Frustrating spins 5/2 on an edge-capped tetrahedron

All 5 sites have spin s = 5/2. H = Σ J Sᵢ·Sⱼ over 8 bonds:
J = 2 on 1–2, 2–3, 2–4
J = 1 on 1–5
J = x on 1–3, 1–4, 2–5, 3–4
As x rises from 0, bound the first point x* at which the ground state's total spin changes.

Bounds are rounded outwards (lower ones down, upper ones up), and the intercepts and slopes of the states' lines are rounded up. Percentages come from the printed bounds.

Write H = A + xB. For x ≤ 0, Lieb–Mattis applies to the sublattices {1,3,4} and {2,5}, of spins 3×5/2 = 15/2 and 2×5/2 = 5, so S = 5/2. Let E be the lowest energy with S = 5/2, and F that of the other 12 sectors. Certified diagonalization (<0.1 s) gives, at x = 0:
S | multiplets | energy ≥ | slope ⟨B⟩ ≤
1/2 | 45 | −40.094 | 10.809
3/2 | 84 | −45.000 | 17.190
5/2 | 111 | −49.932 | 24.579
7/2 | 120 | −48.649 | 22.965
9/2 | 115 | −46.850 | 21.040
11/2 | 100 | −44.400 | 18.963
The 7 sectors left out have energy ≥ −41.121.

Split B into solvable pieces, with S(…) summing spins:
  0.5 S(1,3,4)² ≥ 0.5×(1/2)×(3/2) = 0.375
  S₂·S₅ ≥ −(5/2)×(5/2 + 1) = −8.75
Subtract the squares' s(s+1) terms, 1.5×8.75 = 13.125. So B ≥ 0.375 − 8.75 − 13.125 = −21.5. By Weyl, F ≥ −48.649 − 21.5x while E's state at x = 0 gives E ≤ −49.931 + 24.579x, so x* ≥ 1.282/46.079 ≥ 0.0278.

E and F are concave, so they lie above their chords and below their states' lines ⟨A⟩ + x⟨B⟩. The spin holds while one of E's lines is under F's chords, and has changed once one of F's lines is under E's chords. A coarse scan first finds the spin changed at x = 0.5, so start there.
x = 0.5: E ≥ −38.032 with line −48.729 + 21.397x, and F ≥ −38.126 (S = 7/2) with line −46.083 + 15.917x.
  −49.931 + 24.579x minus F's chord is −1.282 at 0 and 0.4845 at 0.5, so x* ≥ 0.5×1.282/1.7665 ≥ 0.36.
  −46.083 + 15.917x minus E's chord is 3.849 at 0 and −0.0925 at 0.5, so x* ≤ 0.5×3.849/3.9415 ≤ 0.49.
x = 0.4: E ≥ −40.277 with line −49.553 + 23.192x, and F ≥ −39.924 (S = 7/2) with line −47.739 + 19.541x.
  [0, 0.4] is safe: at worst, at 0.4, −40.276 < −39.924.
  −48.729 + 21.397x minus F's chord is −0.2462 at 0.4 and 0.0955 at 0.5, so x* ≥ 0.4 + 0.1×0.2462/0.3417 ≥ 0.472.
  −46.083 + 15.917x minus E's chord is 0.5608 at 0.4 and −0.0925 at 0.5, so x* ≤ 0.4 + 0.1×0.5608/0.6533 ≤ 0.486.
x = 0.48: E ≥ −38.4647 with line −48.9927 + 21.9336x, and F ≥ −38.4536 (S = 7/2) with line −46.5702 + 16.9098x.
  [0.4, 0.48] is safe: at worst, at 0.48, −38.464 < −38.454.
  −48.9927 + 21.9336x minus F's chord is −0.010972 at 0.48 and 0.1001 at 0.5, so x* ≥ 0.48 + 0.02×0.010972/0.111072 ≥ 0.4819.
  −46.5702 + 16.9098x minus E's chord is 0.011204 at 0.48 and −0.0833 at 0.5, so x* ≤ 0.48 + 0.02×0.011204/0.094504 ≤ 0.4824.

So 0.4819 ≤ x* ≤ 0.4824. The width is 0.10% of the lower end, and Weyl's bound reached 5.8% of that end. To first order in x, S = 3/2 would cross at (−45 + 49.932)/(24.579 − 17.19) ≈ 0.667. Classical spins start to cant near 0.453. Further diagonalization finds a ground state with S = 7/2 at x = 0.484 and 0.5; S = 5/2 at x = 1, 1.5 and 2; S = 3/2 at x = 3; S = 1/2 at x = 5 and 10.